Bounds on the charge dispersion of a superconducting island with Josephson energy −20 cos φ − 2.4 cos 6φ

A superconducting island has H = 4(n − g)² + V in units of its charging energy e²/2C, with V = −20 cos φ − 2.4 cos 6φ. The phase φ has period 2π, and n = −i d/dφ counts Cooper pairs, with no cut-off. The offset charge is g. Bound the charge dispersion, Δ, which is the ground energy at g = ½ minus that at g = 0.

Bounds, including derived ones, are rounded outwards (lower ones down, upper ones up). The relative width of Δ's interval comes from the printed numbers.

Gauging g away makes ψ periodic at g = 0 and antiperiodic at g = ½. Let E₀ be the lowest periodic level, and E₊ and E₋ the lowest even and odd antiperiodic ones, so that Δ = min(E₊, E₋) − E₀. In z = cos φ, V = −76.8z⁶ + 115.2z⁴ − 43.2z² − 20z + 2.4. Each of these states has the sign of a known function G, so μₜ = ∫zᵗ Gψ dφ are moments of a positive measure (Handy and Bessis). Write (H − E)Gh = GR, with primes for d/dz. Then ∫GRψ = 0 for h = zᵗ is their recursion, and their Hankel minors are nonnegative.
For E₀, with G = 1 and μ₀ = 1:
  R = (4z² − 4)h″ + 4zh′ + (−76.8z⁶ + 115.2z⁴ − 43.2z² − 20z + 2.4 − E)h
  −76.8μₜ₊₆ + 115.2μₜ₊₄ − 43.2μₜ₊₂ − 20μₜ₊₁ + [0.8(5t² + 3) − E]μₜ − 4t(t − 1)μₜ₋₂ = 0
  μ₆ = (12 − 5E − 100μ₁ − 216μ₂ + 576μ₄)/384
  μ₇ = (32μ₁ − 5Eμ₁ − 100μ₂ − 216μ₃ + 576μ₅)/384
  μ₈ = (−44 − 15E − 300μ₁ − 464μ₂ − 10Eμ₂ − 200μ₃ + 1296μ₄)/768
  μ₄μ₆ − μ₅² = (12μ₄ − 5Eμ₄ − 100μ₁μ₄ − 216μ₂μ₄ + 576μ₄² − 384μ₅²)/384 ≥ 0
For E₊, with G = cos(φ/2) and μ₀ = 1:
  R = (4z² − 4)h″ + (8z − 4)h′ + (−76.8z⁶ + 115.2z⁴ − 43.2z² − 20z + 3.4 − E)h
  −76.8μₜ₊₆ + 115.2μₜ₊₄ − 43.2μₜ₊₂ − 20μₜ₊₁ + [0.2(20t² + 20t + 17) − E]μₜ − 4tμₜ₋₁ − 4t(t − 1)μₜ₋₂ = 0
  μ₆ = (17 − 5E − 100μ₁ − 216μ₂ + 576μ₄)/384
  μ₇ = (−20 + 57μ₁ − 5Eμ₁ − 100μ₂ − 216μ₃ + 576μ₅)/384
  μ₈ = (−29 − 15E − 380μ₁ − 374μ₂ − 10Eμ₂ − 200μ₃ + 1296μ₄)/768
  μ₄μ₆ − μ₅² = (17μ₄ − 5Eμ₄ − 100μ₁μ₄ − 216μ₂μ₄ + 576μ₄² − 384μ₅²)/384 ≥ 0
For E₋, with G = sin(φ/2) and μ₀ = 1:
  R = (4z² − 4)h″ + (8z + 4)h′ + (−76.8z⁶ + 115.2z⁴ − 43.2z² − 20z + 3.4 − E)h
  −76.8μₜ₊₆ + 115.2μₜ₊₄ − 43.2μₜ₊₂ − 20μₜ₊₁ + [0.2(20t² + 20t + 17) − E]μₜ + 4tμₜ₋₁ − 4t(t − 1)μₜ₋₂ = 0
  μ₆ = (17 − 5E − 100μ₁ − 216μ₂ + 576μ₄)/384
  μ₇ = (20 + 57μ₁ − 5Eμ₁ − 100μ₂ − 216μ₃ + 576μ₅)/384
  μ₈ = (−29 − 15E − 220μ₁ − 374μ₂ − 10Eμ₂ − 200μ₃ + 1296μ₄)/768
  μ₄μ₆ − μ₅² = (17μ₄ − 5Eμ₄ − 100μ₁μ₄ − 216μ₂μ₄ + 576μ₄² − 384μ₅²)/384 ≥ 0

An h with R > 0 contradicts this, and so excludes E. For G = 1 and E = −13,
  h = −z⁶ + 1.2z⁴ − 0.5z³ − 1.2z² − 1.2z − 0.3
  h′ = −6z⁵ + 4.8z³ − 1.5z² − 2.4z − 1.2
  h″ = −30z⁴ + 14.4z² − 3z − 2.4
  R = 76.8z¹² − 207.36z¹⁰ + 38.4z⁹ + 273.6z⁸ + 54.56z⁷ − 326.44z⁶ − 140.64z⁵ + 242.56z⁴ + 50.14z³ − 58.32z² − 5.28z + 4.98
R is positive for −1 < z < 1, with minimum 0.064 at z ≈ 0.928. Here h changes sign at z ≈ −0.335. Kept only where h < 0, so that hR < 0, the test function is a trial state of energy below E, so E₀ < −13.
For G = cos(φ/2) and E = −17,
  h = z⁴ + 100z² + 40z + 70
  h′ = 4z³ + 200z + 40
  h″ = 12z² + 200
  R = −76.8z¹⁰ − 7564.8z⁸ − 3072z⁷ + 6100.8z⁶ + 4588z⁵ + 3844.4z⁴ − 3744z³ + 568z² − 1064z + 468
R is positive for −1 < z < 1, with minimum 30 at z ≈ 0.470. As h > 0 too, the local energy E + R/h exceeds E, and E₊ > −17 (Barta).
The table has the best bounds found as more moments are used, each with an exactly checked h. Diagonalization guides the search for E.

moments up to | E₀ | E₊ | E₋ | Δ | seconds
z⁶ | [−22.5, 20.4] | [−21.5, 21.4] | [−21.5, 21.4] | ≤ 43.9 | 0.07
z⁸ | [−17.1, −11.0] | [−16.7, −11.2] | [−7.3, 2.0] | ≤ 5.9 | 0.08
z¹⁰ | [−16.3, −11.5] | [−15.9, −11.7] | [−4.8, −0.7] | ≤ 4.6 | 0.09
z¹² | [−14.6, −13.1] | [−14.32, −13.49] | [−3.8, −1.3] | ≤ 1.11 | 0.1
z¹⁶ | [−13.985, −13.948] | [−13.980, −13.952] | [−2.381, −2.359] | ≤ 0.033 | 0.2
z²⁰ | [−13.96700, −13.96663] | [−13.96649, −13.96629] | [−2.36959, −2.36921] | [0.00014, 0.00071] | 0.3
z²⁴ | [−13.966821, −13.966809] | [−13.9663935, −13.9663880] | [−2.369400, −2.369381] | [0.0004155, 0.0004330] | 0.4
z²⁸ | [−13.966815192, −13.966815121] | [−13.966390854, −13.966390807] | [−2.369390308, −2.369390277] | [0.000424267, 0.000424385] | 0.7

The last interval for Δ has a width of 2.8×10⁻⁴ times its midpoint. At g = ½ the ground state is even about φ = 0 in this gauge, and the first excitation energy lies in [11.597000499, 11.597000577].

The same method gives Δ as the capacitance is scaled, with V and the unit of energy kept. The factors 2 and 3 were not tried, as diagonalization gives too small a Δ there.

factor | Δ
0.5 | [0.0199094, 0.0199144]
1 | [0.000424267, 0.000424385]